The vorticity at which a superconducting disc nucleates in a uniform field

The linearized Ginzburg–Landau operator H = (−i∇ − A)² − 16r² acts on the continuum disc r < 1, with ∂ψ/∂r = 0 at r = 1. The field is B = 6, plus a line of 0.25 flux quanta at the centre, where ψ vanishes, so A_φ = 0.25/r + 3r. Which angular factor e^(imφ) has the lowest level E, and what is E?

Bounds, including those on the potential, are rounded outwards (lower ones down, upper ones up). Gaps come from the printed numbers.

The enclosed flux is Φ = 0.25 + 3r² quanta, and sector m has the potential (m − Φ)²/r² − 16r². Since 0.25 ≤ Φ ≤ 3.25, any m < 0 or m > 4 has a higher potential everywhere than the nearer of those two, and can't be lowest. Put x = r² and write the radial function as r^|m − 0.25| f(x). For f > 0 obeying the boundary conditions, a sector's lowest level lies within the range of Hf/f (Barta). When its numerator and denominator are expanded in x^j(1 − x)^(n − j), with n the larger degree, Hf/f is a weighted mean of the ratios of their coefficients. Numerical solutions suggest separating the sectors at −6.9.

The potential alone exceeds −5.5 for m = 0.

m = 2: Hf = [−8x f″ − 22f′ − (21 + 14x)f]/2, with f′(1) = −(7/8)f(1).
  f = 13 − x − 6x² + 2x³, f′ = −1 − 12x + 6x²,
  Hf/f = (−251 + 199x − 88x² + 42x³ − 28x⁴)/(26 − 2x − 12x² + 4x³).
The ratios are −251/26 ≈ −9.65, −805/102 ≈ −7.89, −997/138 ≈ −7.22, −541/78 ≈ −6.94, −126/16 ≈ −7.88, all below −6.9.

m = 1: Hf = [−8x f″ − 14f′ − (9 + 14x)f]/2, with f′(1) = −(3/8)f(1).
  f = 25 + 7x − 8x², f′ = 7 − 16x,
  Hf/f = (−323 − 61x − 26x² + 112x³)/(50 + 14x − 16x²).
The ratios are −323/50 ≈ −6.460, −1030/164 ≈ −6.280, −1117/162 ≈ −6.895, −298/48 ≈ −6.208, all above −6.9.

m = 3: Hf = [−8x f″ − 30f′ − (33 + 14x)f]/2, with f′(1) = −(11/8)f(1).
  f = 23 − 19x + 4x², f′ = −19 + 8x,
  Hf/f = (−189 + x + 134x² − 56x³)/(46 − 38x + 8x²).
The ratios are −189/46 ≈ −4.11, −566/100 ≈ −5.66, −431/70 ≈ −6.16, −110/16 ≈ −6.88, all above −6.9.

m = 4: Hf = [−8x f″ − 38f′ − (45 + 14x)f]/2, with f′(1) = −(15/8)f(1).
  f = 28 − 25x + 5x², f′ = −25 + 10x,
  Hf/f = (−310 + 273x + 125x² − 70x³)/(56 − 50x + 10x²).
The ratios are −310/56 ≈ −5.54, −657/118 ≈ −5.57, −259/78 ≈ −3.32, 18/16 ≈ 1.13, all above −6.9.

So the ground state has m = 2. Polynomials fitted to flatten Hf/f about the numerical energies, checked exactly, for it and for m = 1, which lies about 1.10 higher:
degree | E ≥ | E ≤ | m = 1 level ≥ | ≤ | E's gap/splitting | seconds
3 | −7.592 | −7.550 | −6.54 | −6.39 | 0.038 | 0.01
4 | −7.5754 | −7.5658 | −6.4701 | −6.4684 | 0.0087 | 0.02
6 | −7.570604 | −7.570571 | −6.4692541 | −6.4692512 | 3.0e-5 | 0.02
8 | −7.570588111 | −7.570588052 | −6.4692527198 | −6.4692527136 | 5.4e-8 | 0.02

The candidate sectors' lowest levels are about −1.854 (m = 0), −6.469 (m = 1), −7.571 (m = 2), −6.116 (m = 3) and −2.264 (m = 4).

The lowest sector as B is scaled, with the flux line fixed:
factor | m | lower | upper
0.3 | 1 | −8.5792 | −8.5791
0.55 | 1 | −8.4528 | −8.4527
0.85 | 2 | −7.6973 | −7.6972
1 | 2 | −7.5706 | −7.5705
1.1 | 2 | −7.3429 | −7.3428